Bose–Bose mixture on the Cairo pentagonal lattice at filling 1/2 + 1/2

Each site of the infinite Cairo pentagonal lattice holds any number of bosons a and b, with n = n_a + n_b. An A site (1/3 of all) has 4 AB bonds, and a B site has 2 AB bonds and 1 BB bond.
H = −Σ_AB K_ij − Σ_BB K_ij + Σ u_i, with K_ij = a_i†a_j + b_i†b_j + h.c. and u = 2n_a(n_a − 1) + 4n_b(n_b − 1) + 2n_a n_b.
Bound e, the lowest energy per site at mean density ⟨n_a⟩ = 1/2 and ⟨n_b⟩ = 1/2.

Bounds and percentage ranges are rounded outwards (lower ends down, upper ends up). Gaps and other percentages come from the printed numbers.

Anderson's bound writes H as a sum of overlapping cluster Hamiltonians h, each at least its lowest level. A chemical potential handles the density: replacing u by v = u + n_a shifts e by 0.5. Each h conserves N = Σ n, so small N can be diagonalized (levels at or near the minimum are rounded down, to certified floors). For the tail of large N, h is bounded by a sum of one-site floors, since ±K_ij ≤ n_i + n_j, and minimizing over the composition gives u ≥ (7/4)n² − 2n_a − 4n_b. Of the coefficients of n_a and n_b, the lower is used for n.
An AB bond, from A to B, has h = −K₁₂ + ¼v₁ + (1/3)v₂. On |0, ab⟩, |b, a⟩, |a, b⟩, |ab, 0⟩ it is [1, −1, −1, 0; −1, 1/3, 0, −1; −1, 0, 1/4, −1; 0, −1, −1, 3/4]. For N = 0…7 the lowest levels, with their (N_a, N_b), are 0, −1 (0, 1), −1.4413 (1, 1), −1.375 (2, 1), −0.953 (2, 2), −0.053 (3, 2), 1.401 (4, 2), 3.414 (5, 2). For whole n the floor is 0.4375n² − 2n ≥ 2n − 9.0625 on A and (7/12)n² − (7/3)n ≥ 2n − 8 on B, so h ≥ 2N − 17.0625, which is at least −1.0625 from N = 8 on.
A BB bond has h = −K₁₂ + (1/3)(v₁ + v₂). On |a, b⟩, |ab, 0⟩ (symmetrized) it is [1/3, −2; −2, 1]. For N = 0…7 the lowest levels, with their (N_a, N_b), are 0, −1 (0, 1), −1.361 (1, 1), −1.14 (2, 1), −0.533 (2, 2), 0.664 (3, 2), 2.505 (4, 2), 4.998 (5, 2). For whole n the floor is (7/12)n² − (7/3)n ≥ 2n − 8 on each end, so h ≥ 2N − 16, which is at least 0 from N = 8 on.
So e ≥ −0.5 + 4/3 × (−1.4413) + 1/3 × (−1.361) ≥ −2.876.

Trial states bound e from above. The best Gutzwiller product of one-site states that was found has probabilities P(0), P(1), … ≈ 0.228, 0.493, 0.238, 0.038, 0.003, <0.001, … with |⟨a⟩| = 0.72 and |⟨b⟩| = 0.67 on A, and 0.278, 0.514, 0.186, 0.021, 0.001, <0.001, … with |⟨a⟩| = 0.66 and |⟨b⟩| = 0.63 on B. From its unrounded amplitudes, on-site energy 0.903 and hopping −2.966 give e ≤ −2.063. Products of clusters of 2 sites, holding 1/4 of the AB bonds and 1/2 of the BB bonds, give −2.084.

In the table, a cluster's bonds first have equal weights within a class, each with its share of its ends. Then each u, n_a, n_b and bond gets its own weight. The chemical potential is optimized for every entry. Sectors up to the listed N (lower for a row's smaller clusters) are certified one by one, on symmetric states, which hold the lowest level by Perron–Frobenius. Gaps from the reweighted bounds to −2.084 are relative to T = 2.97, the size of the hopping energy in the cluster product.
clusters | sites | N ≤ | states in the largest sector | e ≥ (equal) | e ≥ (reweighted) | gap | seconds
bonds | 2, 2 | 18 | 100 | −2.875 | −2.871 | 26% | 2
pairs of adjacent bonds of one class + BB bonds | 3, 3, 2 | 13 | 512 | −2.592 | −2.547 | 16% | 4

Once averaged over the lattice's symmetries, a state has the same ⟨n⟩, ⟨u⟩ and ⟨K⟩ throughout each class, and reweighting exploits that. The optimum of the equally weighted pairs of adjacent bonds of one class + BB bonds has these uncertified averages (leaving out a cluster whose bonds' best weights are nearly 0, where any missing share lies):
part | averages | its best share of the class's u or K
α: 1 B site of degree 2 | ⟨n⟩ = 0.94, ⟨u⟩ = 0.61 | 1.00
β: 2 A sites of degree 1 | ⟨n⟩ = 1.04, ⟨u⟩ = 0.71 | 0.99
2 AB bonds α–β | ⟨K⟩ = 1.83 | 1.00
γ: 2 B sites of degree 1 | ⟨n⟩ = 1.00, ⟨u⟩ = 0.42 | <0.01
1 BB bond γ–γ | ⟨K⟩ = 1.97 | 1.00
After reweighting, ⟨u⟩ = 0.55 to 0.56 on B sites, ⟨u⟩ = 0.62 on A sites, ⟨K⟩ = 1.84 on AB bonds and ⟨K⟩ = 2.00 on BB bonds. Leaving the weights of n, of u or of the bonds unoptimized gives −2.579, −2.584 or −2.557. With all weights free, also making equivalent sites agree on every P(n) up to n = 4 gives −2.537. Thus −2.537 ≤ e ≤ −2.084, and the Gutzwiller bound is too high by 0.70% to 16% of T.

With the hopping scaled by s, using reweighted pairs of adjacent bonds of one class + BB bonds:
s | e ≥ | Gutzwiller e ≤
1/4 | −0.352 | −0.126
1/2 | −1.028 | −0.673
3/4 | −1.774 | −1.340
5/4 | −3.335 | −2.818
3/2 | −4.136 | −3.593
2 | −5.763 | −5.181
As e is concave in s, the true hopping energy at s = 1 is at least (−5.763 + 2.084)/1 = −3.679 and at most (−2.084 + 0.352)/0.75 < −2.309.